Counting the levels of NaLi¹³⁺ under −8 at R = 3

An electron in ℝ³ has H = −½Δ − 11/r_A − 3/r_B in atomic units, with A and B fixed 3 apart. How many states, not counting spin, lie below E = −8?

Intervals for energies are rounded outwards (lower ends down, upper ends up). The percentage comes from the printed numbers.

The united atom, of charge 14, has n < 7/2 there, or 1 + 4 + 9 = 14 states. Separate atoms, each shifted by the other charge over R, have 1 + 4 = 5 on A under −7 and 1 on B under −13/3. The classical phase space holds 8.87. None of this is a proof.

With ξ = (r_A+r_B)/3, η = (r_B−r_A)/3 and axial angular momentum ±m, 2r_Ar_B(H + 8) splits into
X = −∂(ξ²−1)∂ + m²/(ξ²−1) + 36(ξ²−1) − 42ξ and Y = −∂(1−η²)∂ + m²/(1−η²) + 36(1−η²) − 24η.
Its positive prefactor keeps the number of negative directions, so each pair of eigenvalues with αᵢ + βⱼ < 0 is one level under −8, whose united-atom name has l = j+m and n = i+l+1. On Laguerre and Legendre series X and Y are diagonal plus squares. Dropping all squares gives αᵢ ≥ 12(2i+m+1) − m²/4 − 50.75 and βⱼ ≥ l(l+1) − 24. Keeping the squares among the first N and L coefficients raises these floors, and setting the other coefficients to zero gives ceilings. That brackets the number of levels at each m:
N | L | m=0 | m=1 | m≥2 | states | time
0 | 0 | 0–18 | 0–11 | 0–8 | 0–56 | 1 ms
2 | 3 | 3–15 | 1–7 | 0–3 | 5–35 | 6 ms
3 | 5 | 4–10 | 1–4 | 0–1 | 6–20 | 6 ms
4 | 7 | 4–7 | 1–2 | 0 | 6–11 | 6 ms
5 | 9 | 4–5 | 1 | 0 | 6–7 | 8 ms
6 | 12 | 5 | 1 | 0 | 7 | 10 ms

Here are the eigenvalues, each certified to a unit in its last place, and the last β with which each α has a negative sum. All of them grow with m, so the first empty m ends the list.
m = 0: α = −32.80, −11.56, 13.78, …; β = −11.04, 13.04, 32.03, 32.72, 43.31, …. −32.80 pairs up to 32.72 (1sσ to 4fσ); −11.56 pairs up to −11.04 (2sσ).
m = 1: α = −23.3, 0.2, …; β = 2.0, 24.0, …. −23.3 pairs up to 2.0 (2pπ).
m = 2: α = −13.6, …; β = 15.2, …. No sum is negative.
That makes exactly 5 + 2×(1) = 7 states.

Compared with the united atom, 4fσ has sunk below −8 while 3sσ, 3pσ, 3pπ, 3dπ and 3dδ have risen above −8. The last level in is 4fσ, in [−8.025, −8.024], and the first out is 3dπ, in [−7.850, −7.849]. Phase space was 27% too high.

At R = 1.5, X's last terms become 9(ξ²−1) − 21ξ, and Y's 9(1−η²) − 12η.
m = 0: α = −18.17, −8.50, 5.04, 21.43, …; β = −5.08, 7.08, 13.53, 17.81, 25.39, …. −18.17 pairs up to 17.81 (1sσ to 4fσ); −8.50 pairs up to 7.08 (2sσ, 3pσ); 5.04 pairs up to −5.08 (3sσ).
m = 1: α = −14.7, −2.6, 12.5, …; β = 2.0, 12.2, 18.2, …. −14.7 pairs up to 12.2 (2pπ, 3dπ); −2.6 pairs up to 2.0 (3pπ).
m = 2: α = −10.8, 3.1, …; β = 9.4, 18.3, …. −10.8 pairs up to 9.4 (3dδ).
m = 3: α = −6.7, …; β = 17.4, …. No sum is negative.
That makes exactly 7 + 2×(3 + 1) = 15 states. From R = 3, the list gains 3dδ, 3dπ, 3pπ, 3pσ and 3sσ.

At R = 6, X's last terms become 144(ξ²−1) − 84ξ, and Y's 144(1−η²) − 48η.
m = 0: α = −62.6, −17.5, 31.6, …; β = −23.0, 25.0, 68.8, …. −62.6 pairs up to 25.0 (1sσ, 2pσ); −17.5 pairs up to −23.0 (2sσ).
m = 1: α = −41.2, 6.1, …; β = 2.0, 48.0, …. −41.2 pairs up to 2.0 (2pπ).
m = 2: α = −19.6, …; β = 27.1, …. No sum is negative.
That makes exactly 3 + 2×(1) = 5 states. From R = 3, the list loses 3dσ and 4fσ.